Counting the bound states of the well r²/(1 + r)⁷

In the continuum in three dimensions, H = −∇² + V(r) (ħ = 1, mass ½), with V(r) = −10000r²/(1 + r)⁷. For E = 0, −30 and −80, limit the number N(ℓ) of levels below E with angular momentum ℓ, and the total Σ(2ℓ + 1)N(ℓ).

Limits and their constants are rounded outwards to the digits shown (lower ones down, upper ones up), before being turned into whole counts. The tables' limits and the percentages come from the printed numbers.

In t = ln r, N(ℓ) counts the levels of −d²/dt² − q below −λ², where λ = ℓ + ½ and q = r²(E − V). At E = 0, q = 10000r⁴/(1 + r)⁷, which peaks at r ≈ 1.3. As q ≤ 83.94 ≤ 9.5², only ℓ ≤ 8 can count (Hardy). Each nodal interval needs its own share of ∫q₊^p dt, where q₊ = max(q, 0) (Bargmann for p = 1, otherwise Glaser–Martin–Grosse–Thirring):
∫q₊ dt = 500/3 ≈ 166.67, times 1/2, gives N ≤ 83.34/λ
∫q₊² dt = 12500000/1287 ≈ 9712.5, times 3/16, gives N ≤ 1822/λ³
∫q₊⁴ dt ≈ 4.7937×10⁷, times 945/8192, gives N ≤ 5530000/λ⁷
Solvable wells in t, with y ∝ r^b, give both limits. Pöschl and Teller's c + Ay/(1 + y)² has ⌈(√(A + b²/4) − 2√(λ² − c))/b − ½⌉ levels. A negative count means none. Interval arithmetic proves:
(a) Aimed at ℓ = 6, y = (r/1.3)^(3/2) allows q ≥ −47.28 + 520y/(1 + y)², so N ≥ ⌈14.710 − 4√(λ² + 47.28)/3⌉.
(b) Aimed at ℓ = 0, y = (r/1.4)² allows q ≥ −2.2 + 340y/(1 + y)², so N ≥ ⌈8.733 − √(λ² + 2.2)⌉.
(c) Aimed at ℓ = 6, y = (r/1.3)² allows q ≤ 7.77 + 316y/(1 + y)², so N ≤ ⌈8.403 − √(λ² − 7.77)⌉ for λ² > 7.77.
(d) Aimed at ℓ = 0, y = (r/1.4)² allows q ≤ 0.04 + 368y/(1 + y)², so N ≤ ⌈9.105 − √(λ² − 0.04)⌉.
The table has the three integral limits that depend on λ, which are to be rounded down, and the lettered ones, which are to be rounded up. Then come the range that all the limits prove, and the true N from a validated node count.
ℓ | p=1 | p=2 | p=4 | (a) | (b) | (c) | (d) | proved | N
0 | 166.7 | 14600 | 708000000 | 5.51 | 7.16 | none | 8.65 | 8–9 | 8
1 | 55.6 | 540 | 324000 | 5.32 | 6.62 | none | 7.62 | 7–8 | 7
2 | 33.4 | 117 | 9070 | 4.95 | 5.82 | none | 6.62 | 6–7 | 7
3 | 23.9 | 42.5 | 860 | 4.42 | 4.93 | 6.29 | 5.62 | 5–6 | 6
4 | 18.6 | 19.995 | 148 | 3.75 | 3.99 | 4.88 | 4.61 | 4–5 | 5
5 | 15.2 | 10.96 | 36.4 | 2.96 | 3.03 | 3.67 | 3.61 | 4 | 4
6 | 12.9 | 6.64 | 11.3 | 2.09 | 2.06 | 2.54 | 2.61 | 3 | 3
7 | 11.2 | 4.32 | 4.15 | 1.14 | 1.08 | 1.45 | 1.61 | 2 | 2
8 | 9.81 | 2.97 | 1.73 | 0.13 | 0.10 | 0.38 | 0.61 | 1 | 1
The total, 281, is bracketed by 8 + 21 + 30 + 35 + 36 + 44 + 39 + 30 + 17 = 260 and 9 + 24 + 35 + 42 + 45 + 44 + 39 + 30 + 17 = 285. For ℓ ≤ 8, Bargmann alone allows 1458, and all the integrals 1084. Numerically, as λ rises from ½, N drops at λ ≈ 1.4187, 2.6166, 3.7312, 4.7910, 5.8108, 6.7996, 7.7634 and 8.7063. These have Σλ ≈ 41.6376 and Σλ³ ≈ 1821.10, which are 50% and 99.95% of their Lieb–Thirring limits, 83.34 and 1822.

At E = −30, q = 10000r⁴/(1 + r)⁷ − 30r², which peaks at r ≈ 0.91 and vanishes at 0.0692 and 1.64. As q ≤ 49.11 ≤ 7.5², only ℓ ≤ 6 can count. The integrals are about 57.728, 2059.9 and 3576600, so N ≤ 28.87/λ, 386.3/λ³ and 412600/λ⁷.
Morse's c + A(2y − y²) has ⌈(√A − √(λ² − c))/|b| − ½⌉ levels.
(a) Aimed at ℓ = 4, y = r/0.91 allows q ≥ −48.33 + 97(2y − y²), so N ≥ ⌈9.348 − √(λ² + 48.33)⌉.
(b) Aimed at ℓ = 0, y = r^(3/2) allows q ≥ −5.45 + 50(2y − y²), so N ≥ ⌈4.214 − 2√(λ² + 5.45)/3⌉.
(c) Aimed at ℓ = 4, y = (r/0.86)³ allows q ≤ 3.54 + 192y/(1 + y)², so N ≤ ⌈4.146 − 2√(λ² − 3.54)/3⌉ for λ² > 3.54.
(d) Aimed at ℓ = 0, y = (r/0.79)³ allows q ≤ 232y/(1 + y)², so N ≤ ⌈4.602 − 2λ/3⌉.
ℓ | p=1 | p=2 | p=4 | (a) | (b) | (c) | (d) | proved | N
0 | 57.8 | 3100 | 52900000 | 2.37 | 2.62 | none | 4.27 | 3–5 | 3
1 | 19.3 | 115 | 24200 | 2.23 | 2.36 | none | 3.61 | 3–4 | 3
2 | 11.6 | 24.8 | 677 | 1.96 | 1.93 | 3.05 | 2.94 | 2–3 | 3
3 | 8.25 | 9.01 | 64.2 | 1.56 | 1.40 | 2.18 | 2.27 | 2–3 | 2
4 | 6.42 | 4.24 | 11.1 | 1.06 | 0.83 | 1.43 | 1.61 | 2 | 2
5 | 5.25 | 2.33 | 2.72 | 0.48 | 0.23 | 0.71 | 0.94 | 1 | 1
6 | 4.45 | 1.41 | 0.85 | −0.17 | −0.40 | −0.001 | 0.27 | 0 | 0
The total, 70, is bracketed by 3 + 9 + 10 + 14 + 18 + 11 = 65 and 5 + 12 + 15 + 21 + 18 + 11 = 82.

At E = −80, q = 10000r⁴/(1 + r)⁷ − 80r², which peaks at r ≈ 0.65 and vanishes at 0.143 and 0.984. As q ≤ 19.82 ≤ 4.5², only ℓ ≤ 3 can count. The integrals are about 17.6282, 255.00 and 71906, so N ≤ 8.815/λ, 47.82/λ³ and 8295/λ⁷.
(a) Aimed at ℓ = 2, y = (r/0.65)^(3/2) allows q ≥ −10.51 + 30(2y − y²), so N ≥ ⌈3.151 − 2√(λ² + 10.51)/3⌉.
(b) Aimed at ℓ = 0, y = (r/0.67)² allows q ≥ −2.65 + 22(2y − y²), so N ≥ ⌈1.845 − √(λ² + 2.65)/2⌉.
(c) Aimed at ℓ = 2, y = (r/0.61)⁴ allows q ≤ 1.88 + 76y/(1 + y)², so N ≤ ⌈1.737 − √(λ² − 1.88)/2⌉ for λ² > 1.88.
(d) Aimed at ℓ = 0, y = (r/0.57)⁴ allows q ≤ 100y/(1 + y)², so N ≤ ⌈2.050 − λ/2⌉.
ℓ | p=1 | p=2 | p=4 | (a) | (b) | (c) | (d) | proved | N
0 | 17.7 | 383 | 1070000 | 0.96 | 0.99 | none | 1.80 | 1–2 | 2
1 | 5.88 | 14.2 | 486 | 0.76 | 0.73 | 1.44 | 1.30 | 1–2 | 1
2 | 3.53 | 3.07 | 13.6 | 0.42 | 0.35 | 0.70 | 0.80 | 1 | 1
3 | 2.52 | 1.12 | 1.29 | −0.03 | −0.09 | 0.13 | 0.30 | 0–1 | 0
The total, 10, is bracketed by 1 + 3 + 5 = 9 and 2 + 6 + 5 + 7 = 20.